The shared deuteron in protonated cis-glyoxal

In protonated cis-glyoxal (SMILES O=CC=[OH+]), let x be the part of the nuclei's displacement that changes sign when the deuteron moves from one O to the other, and y the accompanying part that does not, in mass-weighted units of 0.684 and 0.527 √u Å. In cm⁻¹, on the whole plane,

H = −36 ∂²/∂x² − 60.7 ∂²/∂y² + V(x) + 3560(y − x²)², V = −2714x² + 1560x⁴.

The surface was fitted to MP2/def2-TZVPP energies near the valley, for |x| ≤ 1 (rms error 100 cm⁻¹); the rounded numbers define H. With other modes frozen and an approximate barrier, its splittings can be far from the molecule's. Bound the lowest levels that are even and odd in x, E₀ and E₁, and δ = E₁ − E₀. All claims are about this model, not about experiment.

Bounds, including intermediate ones, derived ones and any figure marked "at least", are rounded outwards (lower ones down, upper ones up). Percentages and values of δ come from the printed numbers.

The valley y = x² has minima of −1180.4 at x = ±0.933. At each x, the motion in y is an oscillator with ground energy √(60.7·3560) ≥ 464.856. Replacing it by that number lowers H (Brattsev and Epstein's form of the Born–Oppenheimer bound). The remaining −36 d²/dx² + V has certified levels above −764.260 and −759.815, so E₀ and E₁ are at least −299.404 and −294.959.

The same oscillator state, f(x)exp(−a(y − x²)²/2) with a = √(3560/60.7), gives Born and Huang's upper bounds. Its dependence on x adds 2·36·ax² ≤ 551.4x² to V, and the levels are at most 66.430 and 90.022. Holding the Gaussian at y = 0.71 instead turns V into 1794.596 − 7769.2x² + 5120x⁴, and gives 34.151 and 34.480.

For a convergent lower bound, set aside 0.2 of the spring as a fixed oscillator:

3560(y − x²)² = 712(y − 0.71)² + 2848S² − (712/0.8)(x² − 0.71)², S = y − 0.71 − (x² − 0.71)/0.8.

V plus the negative term is about −17875.35 + 5383.8x² + 670(x² − 5.1)². So H is two oscillators, with quanta 880.49 and 415.78, plus squares. Bazley and Fox's S² ≥ SPS, with P the projector on products of N states in x, of one parity, and L in y, and the like for the other square, leaves a finite matrix. The upper ends are Ritz values in (N + 1) × (L + 1) states. Past 8 × 6, each row is the tightest on E₀ of three sizes tried.

N × L | E₀ | E₁ | δ | time
3 × 2 | [−11774, 54] | [−10815, 5] | [−10869, 11779] | 20 ms
4 × 3 | [−9838, −63] | [−8844, −77] | [−8781, 9761] | 30 ms
6 × 4 | [−5756, −103] | [−4700, −98] | [−4597, 5658] | 30 ms
8 × 6 | [−1519, −107] | [−498, −101] | [−391, 1418] | 40 ms
11 × 8 | [−107.80, −107.62] | [−102.21, −102.02] | [5.41, 5.78] | 60 ms
15 × 11 | [−107.6618, −107.6564] | [−102.0682, −102.0627] | [5.588, 5.600] | 200 ms
15 × 19 | [−107.657681, −107.657663] | [−102.063956, −102.063943] | [5.593707, 5.593738] | 500 ms

This passes the adiabatic lower bound at 11 × 8. Relative to the zero-point energy 1070, that bound is off by 18%, Born and Huang's by 16% and the fixed Gaussian's by 13%. For this model of protonated cis-glyoxal with a deuteron, the best bounds above give 5.593707 ≤ δ ≤ 5.593738. Differences of one-sided bounds are not bounds: the valley alone gives δ ≈ 4.445 (too low), Born and Huang's state gives δ ≈ 23.592 (too high) and the fixed Gaussian gives δ ≈ 0.329 (too low). E₀ lies below the saddle's energy plus the zero-point energy in y, by at least 570.

Gaps and ratios use the printed bounds unless stated. Intermediate decimals and uncertified values are each rounded from full precision.